Testing six moments of three qubits

X, Y, Z are Pauli matrices. Does any state have these means?
  (a) ⟨X₁⟩ = 0.4, ⟨X₃⟩ = −0.1, ⟨X₂Z₃⟩ = 0.8, ⟨Z₁Z₂⟩ = 0.2, ⟨X₁X₂Z₃⟩ = 0.8, ⟨Y₁Y₂Z₃⟩ = −0.5
  (b) ⟨X₁⟩ = 0.4, ⟨X₃⟩ = −0.3, ⟨X₂Z₃⟩ = −0.8, ⟨Z₁Z₂⟩ = 0.1, ⟨X₁X₂Z₃⟩ = 0, ⟨Y₁Y₂Z₃⟩ = 0.4
  (c) ⟨X₁⟩ = −0.7, ⟨X₃⟩ = −0.3, ⟨X₂Z₃⟩ = 0.7, ⟨Z₁Z₂⟩ = 0, ⟨X₁X₂Z₃⟩ = −0.3, ⟨Y₁Y₂Z₃⟩ = 0.7
  (d) ⟨X₁⟩ = 0.4, ⟨X₃⟩ = 0.2, ⟨X₂Z₃⟩ = −0.6, ⟨Z₁Z₂⟩ = −0.5, ⟨X₁X₂Z₃⟩ = −0.8, ⟨Y₁Y₂Z₃⟩ = 0.1

(a) For A = x₁ + x₂·X₁ + x₃·iY₁Z₂ + x₄·X₂Z₃ + x₅·iX₂Y₃ with real x, every state has ⟨A†A⟩ = xᵀMx ≥ 0. Here Mᵢⱼ is the real part of ⟨Oᵢ†Oⱼ⟩, for the operators O in A:
  M₁₁ = 1; M₁₂ = ⟨X₁⟩; M₁₃ = 0; M₁₄ = ⟨X₂Z₃⟩; M₁₅ = 0
  M₂₂ = 1; M₂₃ = −⟨Z₁Z₂⟩; M₂₄ = ⟨X₁X₂Z₃⟩; M₂₅ = 0
  M₃₃ = 1; M₃₄ = ⟨Y₁Y₂Z₃⟩; M₃₅ = 0
  M₄₄ = 1; M₄₅ = ⟨X₃⟩
  M₅₅ = 1
With the given numbers, M = [[1, 0.4, 0, 0.8, 0], [0.4, 1, −0.2, 0.8, 0], [0, −0.2, 1, −0.5, 0], [0.8, 0.8, −0.5, 1, −0.1], [0, 0, 0, −0.1, 1]]. No principal 2 × 2 minor is negative. Completing squares,
  10xᵀMx = (1/10)(−x₄ + 10x₅)² + (2/5)(5x₁ + 2x₂ + 4x₄)² + (1/10)(−2x₂ + 10x₃ − 5x₄)² + (1/25)(19x₂ + 5x₄)² − (161/25)x₂².

The squared forms are independent, so a negative coefficient makes xᵀMx negative for some x, and no state has these means. For example, A = 1 + X₁ − iY₁Z₂ − 2X₂Z₃ demands 7 + 2⟨X₁⟩ − 4⟨X₂Z₃⟩ + 2⟨Z₁Z₂⟩ − 4⟨X₁X₂Z₃⟩ + 4⟨Y₁Y₂Z₃⟩ ≥ 0, but 7 + 2·0.4 − 4·0.8 + 2·0.2 − 4·0.8 + 4·(−0.5) = −0.2.

(b) With the given numbers, M = [[1, 0.4, 0, −0.8, 0], [0.4, 1, −0.1, 0, 0], [0, −0.1, 1, 0.4, 0], [−0.8, 0, 0.4, 1, −0.3], [0, 0, 0, −0.3, 1]]. Completing squares,
  10xᵀMx = (1/10)(−3x₄ + 10x₅)² + (2/5)(5x₁ + 2x₂ − 4x₄)² + (1/10)(−x₂ + 10x₃ + 4x₄)² + (1/110)(36x₂ + 11x₄)² − (383/110)x₂².

No state has these means: A = 3 − X₁ − iY₁Z₂ + 3X₂Z₃ + iX₂Y₃ demands 21 − 6⟨X₁⟩ + 18⟨X₂Z₃⟩ − 2⟨Z₁Z₂⟩ − 6⟨X₁X₂Z₃⟩ − 6⟨Y₁Y₂Z₃⟩ + 6⟨X₃⟩ ≥ 0, but 21 − 6·0.4 + 18·(−0.8) − 2·0.1 − 6·0.4 + 6·(−0.3) = −0.2.

(c) With the given numbers, M = [[1, −0.7, 0, 0.7, 0], [−0.7, 1, 0, −0.3, 0], [0, 0, 1, 0.7, 0], [0.7, −0.3, 0.7, 1, −0.3], [0, 0, 0, −0.3, 1]]. Completing squares,
  10xᵀMx = (1/10)(10x₃ + 7x₄)² + (1/10)(−3x₄ + 10x₅)² + (1/10)(10x₁ − 7x₂ + 7x₄)² + (1/510)(51x₂ + 19x₄)² − (359/255)x₄².

No state has these means: A = 2 + X₁ + iY₁Z₂ − 2X₂Z₃ − iX₂Y₃ demands 11 + 4⟨X₁⟩ − 8⟨X₂Z₃⟩ − 2⟨Z₁Z₂⟩ − 4⟨X₁X₂Z₃⟩ − 4⟨Y₁Y₂Z₃⟩ + 4⟨X₃⟩ ≥ 0, but 11 + 4·(−0.7) − 8·0.7 − 4·(−0.3) − 4·0.7 + 4·(−0.3) = −0.2.

(d) With the given numbers, M = [[1, 0.4, 0, −0.6, 0], [0.4, 1, 0.5, −0.8, 0], [0, 0.5, 1, 0.1, 0], [−0.6, −0.8, 0.1, 1, 0.2], [0, 0, 0, 0.2, 1]]. Completing squares,
  10xᵀMx = (2/5)(x₄ + 5x₅)² + (2/5)(5x₁ + 2x₂ − 3x₄)² + (1/10)(5x₂ + 10x₃ + x₄)² + (1/590)(59x₂ − 61x₄)² − (24/59)x₄².

No state has these means: A = 1 + 4X₁ − 2iY₁Z₂ + 4X₂Z₃ − iX₂Y₃ demands 38 + 8⟨X₁⟩ + 8⟨X₂Z₃⟩ + 16⟨Z₁Z₂⟩ + 32⟨X₁X₂Z₃⟩ − 16⟨Y₁Y₂Z₃⟩ − 8⟨X₃⟩ ≥ 0, but 38 + 8·0.4 + 8·(−0.6) + 16·(−0.5) + 32·(−0.8) − 16·0.1 − 8·0.2 = −0.4.